Inner projections for two electrons on a 4-sphere

Two electrons on the surface of a 4-sphere in ℝ⁵ have H = −½(∇₁² + ∇₂²) + V, with V = 20/r along the chord r, for unit radius. For a radius of 20 bohr the energy is E/400 hartree. E is the second level of symmetry ¹D°, whose states are functions of r times (x₁y₂ − x₂y₁)(z₁ − z₂) + (x₁z₂ − x₂z₁)(y₁ − y₂).

Bounds are rounded outwards (lower ones down, upper ones up). Gaps come from the printed numbers.

Write the state as f(r) times the free state with orbital momenta 1 and 2. On f, H = 7 + K + V, and means ⟨…⟩ have the weight r⁷(4 − r²)² on [0, 2]. Here Krᵏ = ¼k(k + 12) rᵏ − k(k + 6) rᵏ⁻², so Kr = −7/r + (13/4)r and Kr² = −16 + 7r². Its levels are 0, 7, 16, 27, 40, … ⟨Krᵏ⟩ = 0 and ⟨r⟩ = 640/429 give ⟨r⁻¹⟩ = 160/231, ⟨r²⟩ = 16/7, ⟨r³⟩ = 512/143, ⟨r⁴⟩ = 40/7 and ⟨r⁵⟩ = 2048/221.

Schwarz's inequality gives V ≥ |g⟩⟨g|/⟨g²/V⟩ for any g. Choosing g = (K − ε)f makes this weaker repulsion solvable: it lifts as many of K's levels above ε as the quadratic form G = ⟨fg⟩ + ⟨g²/V⟩ has negative directions. Try f = 1 − (7/16)r², with Kf = 7 − (49/16)r² and 1/V = r/20:
⟨f²⟩ = ⟨1 − (7/8)r² + (49/256)r⁴⟩ = 1 − 2 + 35/32 = 3/32
⟨rf²⟩ = ⟨r − (7/8)r³ + (49/256)r⁵⟩ = 640/429 − 448/143 + 392/221 = 88/663.
So G = (22/3315)(ε − 7)² − (3/32)(ε − 7), negative from 7.000 to 21.126. K's next level is 16, so this proves only E − 7 ≥ 16.

At ε = 21.56, two of three levels must be lifted:
f = 1 − 1.338r + 0.4378r²
g = 9.366/r − 28.5648 + 24.49878r − 6.374368r²
⟨fg⟩ ≈ −0.01241
⟨g²/V⟩ ≈ 0.007571;
f = 1 − 1.922r + 0.805r²
g = 13.454/r − 34.44 + 35.19182r − 11.7208r²
⟨fg⟩ ≈ −0.161076
⟨g²/V⟩ ≈ 0.160966.
G ≈ [[−0.004839, 1.92×10⁻⁶], [1.92×10⁻⁶, −0.000110]] is negative definite, so E − 7 ≥ 21.56. Bazley's projection on 2, 3, 4, 8 and 16 of K's eigenfunctions gives 16.000, 21.71632, 21.71642, 21.716594 and 21.71660608.

Building f from the first n of 1, r, r², …, with Rayleigh–Ritz in the same, encloses E − 7. Gaps are relative to V's shift of this level, about 14.7.
n | lower | upper | gap | time
3 | 21.56 | 21.91 | 2.4% | 20 ms
4 | 21.7136 | 21.7205 | 0.047% | 20 ms
6 | 21.71660632418 | 21.71660632471 | 3.6×10⁻⁹% | 20 ms
So 28.71660632418 ≤ E ≤ 28.71660632471.